Band bottom of a body-centred tetragonal array of antidots with space group I4₁/acd

A particle in the infinite continuum has H = −∇²/(4π²) + V. The cell is spanned by perpendicular vectors of lengths 1, 1 and 1.5, with the extra translation (1/2, 1/2, 1/2). With centres in fractional coordinates, V = 4 in cubes of side 0.2 (parallel to the axes) centred at (0.15, 0, 1/4), (0.15, 1/2, 3/4), (1/4, 0.1, 0), (1/4, 0.4, 1/2), (1/4, 0.6, 0), (1/4, 0.9, 1/2), (0.35, 0, 3/4) and (0.35, 1/2, 1/4); and V = 0 elsewhere. Bound its least energy E₀.

Bounds are rounded outwards (lower ones down, upper ones up), and each term in a sum's upper bound is rounded up. Percentage widths come from the printed numbers.

The cubes fill f = 16×0.2³/1.5 ≈ 0.085333 of the cell. So ⟨V⟩ ≈ 0.34133, its variance is σ² ≈ 1.2488, and 0 ≤ E₀ ≤ 0.3414. Wave vectors are listed in the reciprocal basis, so exp(2πi G·r) is periodic for integers G = (h, j, l) with h + j + l even, and |G|² = h² + j² + (4/9)l². The ground state is periodic, and every wave but the constant has kinetic energy t = |G|² ≥ 13/9. Temple's bound is ⟨V⟩ − σ²/(13/9 − ⟨V⟩) ≥ −0.80, no better than min V. Capping all those t at 13/9 lowers H to 13/9 + V minus 13/9 times the projector on the constant. So E is a lower bound if 13/9 + V − E is positive, with harmonic mean at least 13/9. At E = 0.0921 that mean is 1/(0.085333/(13/9 + 3.9079) + 0.914667/(13/9 − 0.0921)) ≈ 1.44446.

The Fourier coefficients are V(G) = V f F S, where F is the product of sin x/x at x = π × side × each Cartesian component of G, and S is the mean of exp(−2πi G·r) over the centres. Let w sum |V(G)|² over a set of equivalent G, so that by Parseval the w total σ². Among the first shells, it vanishes for (1, 0, 1), (0, 0, 2), (1, 1, 0), (1, 1, 2) and (1, 0, 3). Off the constant, H ≥ t, so by the Schur complement any E below 13/9 with Σ w/(t − E) ≤ ⟨V⟩ − E is a lower bound. Try E = 0.1383, with F and w calculated from unrounded values:

G | count | t | F | S | w | w/(t − 0.1383) ≤
(2, 0, 0) | 4 | 4 | 0.757 | −0.655 | 0.11435 | 0.02962
(2, 1, 1) | 16 | 49/9 | 0.687 | −0.476 | 0.1992 | 0.03755
(2, 0, 2) | 8 | 52/9 | 0.671 | −0.345 | 0.05014 | 0.00890

The remaining 0.8851, or 71% of σ², has t ≥ 64/9 and adds at most 0.12694. The total, 0.20301, is under ⟨V⟩ − E ≥ 0.20303, so E₀ ≥ 0.1383, which beats 0.0921.

Now keep all waves below t = Λ, and write [g] for a function's matrix in them. Schur's bound subtracts ([V²] − [V]²)/(Λ − E) from [V]. Capping the kinetic energy at Λ replaces [V] by [1/(Λ + V − E)]⁻¹ − Λ + E, since a positive g is at least [1/g]⁻¹. Either way, E is a lower bound if t plus that matrix has no eigenvalue below E.

waves | Λ | Ritz (upper) | Schur | capped | width/(⟨V⟩ − E₀) | time
1 | 13/9 | 0.35 | −0.36 | 0.09 | 287% | 4 ms
15 | 34/9 | 0.35 | 0.00 | 0.16 | 210% | 6 ms
59 | 64/9 | 0.279 | 0.186 | 0.213 | 73% | 15 ms
153 | 121/9 | 0.258 | 0.230 | 0.233 | 28% | 48 ms
379 | 229/9 | 0.2517 | 0.2413 | 0.2423 | 10% | 0.3 s
975 | 421/9 | 0.2507 | 0.2459 | 0.2462 | 5.0% | 3.0 s

So 0.2462 ≤ E₀ ≤ 0.2507. The table's percentages take ⟨V⟩ − E₀ as 0.09063. From 153 waves on, the width falls about as Λ^−1.4. The Ritz state has kinetic energy 0.067, and 4.6% of its weight in the cubes, which fill 8.5%.

Second-order perturbation theory has Σw/t ≈ 0.02859 + 0.03659 + 0.00868, plus at most 0.12447. Its energy, in [0.1430, 0.2675], isn't placed on either side of E₀ by these bounds.

At other strengths:

V scaled by | ⟨V⟩ | capped, one wave | E₀ from 379 waves
−1 | −0.3413 | −2.7358 | [−0.544, −0.517]
0.25 | 0.0853 | 0.0515 | [0.07755, 0.07836]
1 | 0.3413 | 0.0921 | [0.2423, 0.2517]
4 | 1.3653 | 0.1137 | [0.510, 0.577]